Raising a 2-RDM bound without knowing the answer: 6 electrons in 6 orbitals of silylacetylene with its C2–C1–H4 angle at 75°

Silylacetylene (C₂H₄Si, SMILES C#C[SiH3], with its heavy atoms numbered from the left), with its C2–C1–H4 angle set to 75°. Its heavy atoms lie in the xy plane. Bond lengths in Å: C1–C2 1.20. We keep 6 electrons in 6 localized RHF/6-31G* orbitals, and freeze the other 24. Filled in the mean field: 1 = σ(C1–C2), 2 = sp(C1), 3 = πz(C1–C2). Empty: 4 = π*(C1–C2), 5 = πz*(C1–C2), 6 = σ*(C1–C2).

H = Σ h_pq E_pq + ½ Σ (pq|rs)(E_pq E_rs − δ_qr E_ps), where E_pq = a_p†a_q + b_p†b_q, and a and b annihilate up and down electrons. Our bounds are for this finite model, defined by these rounded integrals, with h_pq = h_qp, (pq|rs) = (qp|rs) = (rs|pq) and all others zero. Repulsion integrals under 10 were replaced by their mean field. All energies are in millihartree.
h11 = −3579, h22 = −2632, h33 = −2645, h44 = −2381, h55 = −2424, h66 = −2043, h12 = 44, h14 = 44, h16 = −93, h24 = 34, h26 = −105, h35 = −151, h46 = 49
(11|11) = 768, (11|22) = 443, (11|33) = 534, (11|44) = 529, (11|55) = 528, (11|66) = 690, (22|22) = 593, (22|33) = 378, (22|44) = 394, (22|55) = 474, (22|66) = 484, (33|33) = 483, (33|44) = 454, (33|55) = 472, (33|66) = 519, (44|44) = 534, (44|55) = 456, (44|66) = 534, (55|55) = 527, (55|66) = 546, (66|66) = 690
(12|12) = 27, (13|13) = 75, (14|14) = 42, (15|15) = 27, (16|16) = 122, (23|23) = 20, (24|24) = 56, (25|25) = 57, (26|26) = 42, (34|34) = 16, (35|35) = 124, (36|36) = 30, (45|45) = 19, (46|46) = 43, (56|56) = 44
(11|12) = −43, (11|14) = 10, (11|26) = 54, (11|46) = −33, (22|12) = 10, (22|14) = −40, (22|16) = 66, (22|24) = −65, (22|26) = −46, (22|35) = 104, (33|12) = −27, (33|16) = −24, (33|24) = 16, (33|26) = 40, (33|35) = −30, (44|12) = −25, (44|14) = 15, (44|16) = −46, (44|24) = 25, (44|26) = 42, (44|35) = −48, (55|12) = −10, (55|14) = −12, (55|16) = 23, (55|24) = −14, (55|26) = 16, (55|35) = 34, (66|12) = −41, (66|26) = 36
(12|16) = 25, (12|24) = −27, (12|35) = 23, (12|46) = −16, (13|25) = 32, (13|36) = −10, (13|56) = 50, (14|16) = −36, (14|24) = 12, (14|35) = −31, (14|46) = −20, (15|23) = 14, (15|25) = 15, (15|36) = 26, (16|24) = −39, (16|26) = −29, (16|35) = 91, (23|25) = 27, (23|36) = 12, (23|45) = −10, (24|26) = 19, (24|35) = −43, (24|46) = 21, (25|56) = 24, (26|35) = −31

We want a good lower bound on the energy E of the lowest singlet, and will compare with a trial state only at the end. The variational 2-RDM (two-electron reduced density matrix) lower bound, or bootstrap, is a semidefinite program. Its unknowns are the one- and two-body moments (expectation values), and it minimizes ⟨H⟩ under conditions that the true state meets. The moments that it finds, the minimizer, need not be those of any state. They can be taken real, and averaged over spin rotations and the changes of orbitals' signs that leave H unchanged. We start with the sum rules ⟨N⟩ = 6, ⟨E_pq N⟩ = 6⟨E_pq⟩ and ⟨S²⟩ = 0, and with ⟨O†O⟩ ≥ 0 for every O that removes two electrons (the P condition), adds two (Q) or moves one (G). At each step we try further conditions, going on to larger ones, up to a limit, if none gains much. We shortlist them by their results, and from that list keep the cheapest that gains at least half as much as the best.

For orbital 1, say, α1 = a1†a1, β1 = b1†b1, α1′ = 1 − α1, n1 = E11, m1 = 2 − n1, S1 is its spin, and s1 projects on single occupation. Numbers are computed in floating point unless they are called proved. Proved bounds are rounded outwards. Unproved energies and gains can be off by 1 in their last digit, as we round them so that they add up. Working uses the printed numbers, an expectation value given without working uses the unrounded moments, and a 0 may be a small number rounded.

Step 1. P, Q and G give −10752.499. We show a few of the moments, rounded, in units of 10⁻⁴.
moment | meaning | minimizer
n5 | electrons in πz*(C1–C2) | 563
m3 | holes in πz(C1–C2) | 532
m2 | holes in sp(C1) | 354
m3n5 | holes in πz(C1–C2) times electrons in πz*(C1–C2) | 872
m2n4 | holes in sp(C1) times electrons in π*(C1–C2) | 471
m2n5 | holes in sp(C1) times electrons in πz*(C1–C2) | 342
S3·S5 | spin correlation of πz(C1–C2) and πz*(C1–C2) | −107
S2·S4 | spin correlation of sp(C1) and π*(C1–C2) | −100
S5·S6 | spin correlation of πz*(C1–C2) and σ*(C1–C2) | −35
E53² | a pair from πz(C1–C2) to πz*(C1–C2) | −2428
E42E53 | electrons from sp(C1) to π*(C1–C2) and from πz(C1–C2) to πz*(C1–C2) | 1839
E42² | a pair from sp(C1) to π*(C1–C2) | −1429

Erdahl's T1 condition is ⟨O†O + OO†⟩ ≥ 0 for any sum O of products of three annihilators. The three-body terms cancel. T2 is like T1, but for products of a creator followed by two annihilators. The negative eigenvalues of the whole T1 matrix, over spin orbitals, add up to −1134 in those units, with most weight on products of the orbitals 234 (6%), 245 (6%), 235 (6%) and 156 (6%). Those of T2 add up to −5288, led by 5†24 (4%), 5†34 (3%), 3†25 (3%) and 3†24 (3%).

To find the numbered tests, we scan thousands of simple inequalities at the minimizer, and pick a few that it breaks, favouring short ones with a large estimated gain.

(1) This tests the amplitude for moving two electrons from πz(C1–C2) and π*(C1–C2) to sp(C1) and πz*(C1–C2) with the T2 operators u = b2†a2b5, v = a5†a2a4 and w = b2†b3a4, writing (u,v) for ⟨u†v + vu†⟩.
(u,u) = ⟨α2β2′β5 + α2′β2β5′⟩ = ⟨α2′ − α2′β2′ − α2′β5 + β2′β5⟩ = 177 − 103 − 91 + 80 = 63
(v,v) = ⟨α2α4α5′ + α2′α4′α5⟩ = ⟨α4 − α2′α4 + α2′α5 − α4α5⟩ = 165 − 151 + 80 − 65 = 29
(w,w) = ⟨β2′β3α4 + β2β3′α4′⟩ = ⟨β3′ − β2′β3′ + β2′α4 − β3′α4⟩ = 266 − 53 + 84 − 62 = 235
(u,v) = ⟨a5†b5†b2a4⟩ = −37
(u,w) = ⟨−a2†b5†b3a4⟩ = 79
(v,w) = ⟨a5†b3†b2a2⟩ = 19
For O = 2u + 2v − w, (O,O) = 4(63) + 4(29) + 235 + 8(−37) − 4(79) − 4(19) = −85, which is impossible.

Braces limit O to some orbitals. Three sets in braces give the orbitals for each of O's three factors. Doublet or quartet limits O to that spin. We can ask that a few orbitals have a positive reduced density matrix, with only the electron numbers and spins that the other orbitals can complete. Its higher moments are new unknowns, shared with any other condition on those orbitals.
A condition's cost is its number of Lagrange multipliers: one for an equation or inequality, and r(r + 1)/2 for each spin block with r rows, which makes 2034 for P, Q and G. Its least eigenvalue is that of its matrix at the current minimizer, in the moments' units, with a row for each distinct product of operators. Its gain is the rise in the bound when we add it and solve again. A density matrix has a row for each allowed state. Higher moments are chosen to make the least eigenvalue as large as possible, even where kept conditions share them.
To search for good orbitals for a type of condition, we estimate the gains of many choices, solve with up to three of the most promising, and list the best. Other candidates may just take the orbitals of a numbered test. In all we solve with 17 conditions, and list 9.
condition | cost | least eigenvalue | gain
(1) alone | 1 | – | 0.040
(1) with any coefficients | 6 | −11 | 0.050
density matrix of {1,2} | 15 | 5.2 | 0.000
doublet T2 on {2,5}†{4}{2,5} | 36 | −15 | 0.056
density matrix of {1,2,6} | 105 | −1.7 | 0.451
T1 on {1,2,4,6} | 220 | −19 | 0.527
density matrices of all pairs | 225 | −1.8 | 0.007
T1 on {2,5}{2,3,5}{1,3,4,5} | 328 | −34 | 0.633
T2 on {2,3,5}†{2,4}{2,4,5} | 345 | −26 | 0.175
We keep the density matrix of {1,2,6}, and the bound rises to −10752.048.

Step 2. The unit is now 10⁻⁵. From here on we mostly pick moments that have changed a lot, or that a test below depends on.
moment | meaning | last minimizer | minimizer
n4 | electrons in π*(C1–C2) | 3301 | 3110
m1m2 | holes in σ(C1–C2) times holes in sp(C1) | 1149 | 681
m2n4 | holes in sp(C1) times electrons in π*(C1–C2) | 4711 | 4161
S3·S6 | spin correlation of πz(C1–C2) and σ*(C1–C2) | 180 | 192
E63² | a pair from πz(C1–C2) to σ*(C1–C2) | −4355 | −5245

The negative eigenvalues of T1 add up to −9642, led by 124 (7%), 245 (6%), 345 (6%) and 356 (5%). Those of T2 add up to −44657, led by 2†35 (4%), 3†25 (3%), 5†34 (3%) and 5†24 (3%).

(2) X = α1′ + α2′ − α4 takes integer values, so X(X − 1) ≥ 0.
⟨½X(X − 1)⟩ = ⟨α4 + α1′α2′ − α1′α4 − α2′α4⟩ = 1555 + 137 − 344 − 1381 = −33, which is impossible.

(3) The spin of πz(C1–C2) can couple to σ*(C1–C2) only while that holds one electron, and S3·S6 is −¾ in a singlet and ¼ in a triplet. So S3·S6 ≤ ¼ s6.
⟨¼ s6 − S3·S6⟩ = ¼(590) − 192 = −44.5, which is impossible.

T2′ extends T2 by letting each of its two squares add its own single annihilators, on any of the same orbitals, to O.
We solve with 17 conditions, and list 9.
condition | cost | least eigenvalue | gain
(3) alone | 1 | – | 0.011
density matrix of {3,6} | 15 | −22 | 0.011
density matrix of {1,2,4} | 105 | −5.7 | 0.067
density matrix of {1,4,6} | 105 | −9.2 | 0.272
doublet T2 on {3,4,5}†{5}{2,3,4} | 171 | −302 | 0.104
density matrices of {1,4,6}, {2,3,5} and {3,4,5} | 315 | −21 | 0.583
T1 on {2,5}{2,3,5}{1,3,4,5} | 328 | −323 | 0.514
T2′ on {3,5}†{3,5}{1,2,4} | 673 | −446 | 0.350
T2 on {3,4,5}†{2,3}{2,4,5} | 681 | −353 | 0.347
We keep the density matrices of {1,4,6}, {2,3,5} and {3,4,5}, and the bound rises to −10751.465.

Step 3. The unit is now 10⁻⁴.
moment | meaning | last minimizer | minimizer
m3 | holes in πz(C1–C2) | 517 | 509
S2·S3 | spin correlation of sp(C1) and πz(C1–C2) | −9 | −21
S3·S4 | spin correlation of πz(C1–C2) and π*(C1–C2) | −2 | 12
E42 | an electron from sp(C1) to π*(C1–C2) | 976 | 1003
E51² | a pair from σ(C1–C2) to πz*(C1–C2) | −15 | −211

The negative eigenvalues of T1 add up to −714, led by 245 (7%), 136 (6%), 235 (5%) and 234 (5%). Those of T2 add up to −3260, led by 3†25 (4%), 5†34 (3%), 3†35 (2%) and 5†16 (2%).

(4) This tests the amplitude for moving two electrons from sp(C1) and πz*(C1–C2) to πz(C1–C2) and σ*(C1–C2) with the T2 operators u = b3†a3a5, v = b6†a5a6, w = b2†a2a5 and x = b2†a3a6.
(u,u) = ⟨α3β3′α5 + α3′β3α5′⟩ = ⟨α3′ − α3′β3′ − α3′α5 + β3′α5⟩ = 255 − 175 − 244 + 170 = 6
(v,v) = ⟨α5α6β6′ + α5′α6′β6⟩ = ⟨β6 + α5α6 − α5β6 − α6β6⟩ = 61 + 11 − 32 − 29 = 11
(w,w) = ⟨α2β2′α5 + α2′β2α5′⟩ = ⟨α2′ − α2′β2′ − α2′α5 + β2′α5⟩ = 170 − 91 − 70 + 82 = 91
(x,x) = ⟨β2′α3α6 + β2α3′α6′⟩ = ⟨α3′ − β2′α3′ + β2′α6 − α3′α6⟩ = 255 − 52 + 21 − 22 = 202
(u,v) = ⟨a3†b6†b3a6⟩ = −13
(u,w) = ⟨−a2†b3†b2a3⟩ = −14
(u,x) = ⟨−a6†b3†b2a5⟩ = 0
(v,w) = ⟨a2†b6†b2a6⟩ = 0
(v,x) = ⟨−a3†b6†b2a5⟩ = 34
(w,x) = ⟨a3†a6†a5a2⟩ = 34
For O = 5u + 5v + w − x, (O,O) = 25(6) + 25(11) + 91 + 202 + 50(−13) + 10(−14) − 10(0) + 10(0) − 10(34) − 2(34) = −480, which is impossible.

Occupation probabilities are only the diagonal of a density matrix: each pattern of up and down electrons on the orbitals gets a nonnegative probability.
We solve with 15 conditions, and list 8.
condition | cost | least eigenvalue | gain
occupation probabilities of {2,4,6} | 36 | 0.29 | 0.001
T2 on {1,2} | 39 | 24 | 0.000
density matrices of {2,4,6} and {3,5,6} | 210 | −0.74 | 0.200
T1 on {2,5}{2,3,5}{1,3,4,5} | 328 | −20 | 0.266
T2 on {1,2,4,6}†{2,4}{3,5} | 664 | −17 | 0.447
quartet T2 on {2,3,5,6}†{2,4,5,6}{3,4,5,6} | 820 | −21 | 0.788
density matrix of {2,3,5,6} | 860 | −0.56 | 0.655
density matrix of {1,2,4,6} | 860 | −0.86 | 1.358
We keep quartet T2 on {2,3,5,6}†{2,4,5,6}{3,4,5,6}, and the bound rises to −10750.677.

Step 4.
moment | meaning | last minimizer | minimizer
m3n4 | holes in πz(C1–C2) times electrons in π*(C1–C2) | 208 | 173
m3n6 | holes in πz(C1–C2) times electrons in σ*(C1–C2) | 113 | 84
S2·S3 | spin correlation of sp(C1) and πz(C1–C2) | −21 | −10
S3·S4 | spin correlation of πz(C1–C2) and π*(C1–C2) | 12 | 3
E41E53 | electrons from σ(C1–C2) to π*(C1–C2) and from πz(C1–C2) to πz*(C1–C2) | 752 | 805

The negative eigenvalues of T2 add up to −1879, led by 5†16 (3%), 1†15 (3%), 2†14 (3%) and 3†14 (3%).

(5) This tests the amplitude for moving two electrons from σ(C1–C2) and πz*(C1–C2) to πz(C1–C2) and σ*(C1–C2) with the T2 operators u = b1†a1a5, v = b3†a1a6, w = b3†a1a4 and x = b1†a3a6.
(u,u) = ⟨α1β1′α5 + α1′β1α5′⟩ = ⟨α1′ − α1′β1′ − α1′α5 + β1′α5⟩ = 66 − 34 − 20 + 28 = 40
(v,v) = ⟨α1β3′α6 + α1′β3α6′⟩ = ⟨α1′ − α1′β3′ − α1′α6 + β3′α6⟩ = 66 − 29 − 47 + 26 = 16
(w,w) = ⟨α1β3′α4 + α1′β3α4′⟩ = ⟨α1′ − α1′β3′ − α1′α4 + β3′α4⟩ = 66 − 29 − 30 + 44 = 51
(x,x) = ⟨β1′α3α6 + β1α3′α6′⟩ = ⟨α3′ − β1′α3′ + β1′α6 − α3′α6⟩ = 248 − 29 + 27 − 17 = 229
(u,v) = ⟨−a6†b1†b3a5⟩ = 14
(u,w) = ⟨−a5†b3†b1a4⟩ = −18
(u,x) = ⟨a3†a6†a5a1⟩ = −83
(v,w) = ⟨−a6†a4α1′ + a6†a4β3′⟩ = −(−21) + 0 = 21
(v,x) = ⟨−a3†b3†b1a1⟩ = −32
(w,x) = 0
For O = 5u − 5v + 3w + x, (O,O) = 25(40) + 25(16) + 9(51) + 229 − 50(14) + 30(−18) + 10(−83) − 30(21) − 10(−32) + 6(0) = −292, which is impossible.

We solve with 18 conditions, and list 9.
condition | cost | least eigenvalue | gain
(5) alone | 1 | – | 0.059
(5) with any coefficients | 10 | −5.0 | 0.068
occupation probabilities of {1,2,4} | 36 | 0.36 | 0.000
density matrix of {1,2,4} | 105 | −0.20 | 0.041
doublet T2 on {2,4}†{1,4}{1,2,4,6} | 300 | −3.4 | 0.014
quartet T2 on {1,2,4,6} | 300 | −11 | 0.339
T2 on {2,4}†{1,2}{1,4,6} | 308 | −6.9 | 0.079
T2 on {1,2,4} | 423 | −3.0 | 0.024
density matrix of {1,2,4,6} | 860 | −0.61 | 1.110
We keep the density matrix of {1,2,4,6}, and the bound rises to −10749.567.

Step 5.
moment | meaning | last minimizer | minimizer
m1m2 | holes in σ(C1–C2) times holes in sp(C1) | 64 | 28
m1n4 | holes in σ(C1–C2) times electrons in π*(C1–C2) | 110 | 71
n4n6 | electrons in π*(C1–C2) times electrons in σ*(C1–C2) | 65 | 32
E53² | a pair from πz(C1–C2) to πz*(C1–C2) | −2401 | −2434
E41E42 | electrons from σ(C1–C2) to π*(C1–C2) and from sp(C1) to π*(C1–C2) | 38 | −55

The negative eigenvalues of T1 add up to −262, led by 345 (8%), 235 (8%), 126 (7%) and 146 (7%). Those of T2 add up to −1009, led by 5†16 (4%), 5†35 (4%), 3†15 (4%) and 3†16 (3%).

We solve with 21 conditions, and list 10.
condition | cost | least eigenvalue | gain
density matrix of {1,2,5} | 105 | 0.07 | 0.003
density matrices of all pairs | 225 | 0.69 | 0.000
T2 on {1,2,3} | 423 | 16 | 0.000
density matrix of {1,3,5,6} | 860 | −0.42 | 0.681
quartet T2 on {1,2,3,4,5} | 1275 | −8.5 | 0.292
T2′ on {1,2,3}†{1,3}{4,5,6} | 1347 | −4.9 | 0.150
T2 on {1,2,4,6}†{3,5}{1,2,4} | 1476 | −10 | 0.307
all of T1 | 2695 | −16 | 0.979
T2′ on {1,2,3,5}†{1,3}{1,3,4,5,6} | 3332 | −8.4 | 0.204
T2 on {1,2,3,5}†{1,3}{1,2,3,4,5,6} | 3906 | −7.0 | 0.264
We keep the density matrix of {1,3,5,6}, and the bound rises to −10748.886.

Step 6.
moment | meaning | last minimizer | minimizer
S2·S3 | spin correlation of sp(C1) and πz(C1–C2) | −11 | −17
S2·S5 | spin correlation of sp(C1) and πz*(C1–C2) | 10 | 15
S3·S4 | spin correlation of πz(C1–C2) and π*(C1–C2) | 5 | 18
E42² | a pair from sp(C1) to π*(C1–C2) | −1213 | −1260
E53² | a pair from πz(C1–C2) to πz*(C1–C2) | −2434 | −2460

The negative eigenvalues of T1 add up to −140, led by 355 (8%), 245 (7%), 345 (7%) and 234 (7%). Those of T2 add up to −743, led by 3†25 (5%), 3†35 (4%), 2†35 (4%) and 5†34 (4%).

We solve with 8 conditions, and list 7.
condition | cost | least eigenvalue | gain
density matrices of all pairs | 225 | 1.0 | 0.000
density matrices of {1,2,3}, {1,2,5}, {1,3,4} and {1,4,5} | 420 | 0.29 | 0.004
density matrix of {1,2,3,5} | 860 | −0.19 | 0.271
all of T1 | 2695 | −10 | 0.498
quartet T2 | 4095 | −8.7 | 0.497
T2 on {1,2,3,4,5,6}†{2,3,5}{2,3,4,5} | 4761 | −7.2 | 0.128
all of T2 | 27531 | −20 | 1.435
We keep all of T2, and the bound rises to −10747.451.

We stop here, as the conditions have grown too costly.

How much is still missing? The bound has risen by 5.048, while the sum of T2's negative eigenvalues, in units of 10⁻⁴, has gone from −5288 to 0. But that sum can't see what T2 itself misses, so a small one doesn't mean a small gap. To know, we need an upper bound.
A configuration lists the number of electrons in each orbital. The upper bound comes from a trial state, here the lowest singlet eigenvector, at −10747.293. Its main configurations, with their weights rounded down, are 222000 95.3%, 220020 1.4%, 211110 0.77%, 212100 0.49%, 121011 0.41%, 202020 0.31%. So the gap was 5.206 and is now 0.158, with 97% of it closed.

These six additions cost 30491. Leaving out each addition in turn would lose 0.000, 0.000, 0.000, 0.009, 0.000 and 1.435. So the density matrix of {1,3,5,6}, for one, could now be dropped. For comparison, P, Q and G would leave 1.653 with all of T1 at a cost of 2695, or 0.167 with all of T2′ at a cost of 30201.

For the conditions that we kept, the Lagrange multipliers write H as a constant plus terms with nonnegative expectation values (a sum-of-squares certificate, too long to print). Rounding them and the trial state, checking in exact arithmetic and rounding the result outwards proves −10747.452 ≤ E ≤ −10747.292.
Evaluating the certificate in the trial state shows where the remaining gap is, rounded so as to add up: 0.004 in Q, 0.034 in G, 0.004 in the density matrix of {1,2,4,6} and 0.116 in all of T2. The other conditions have under 0.001 each.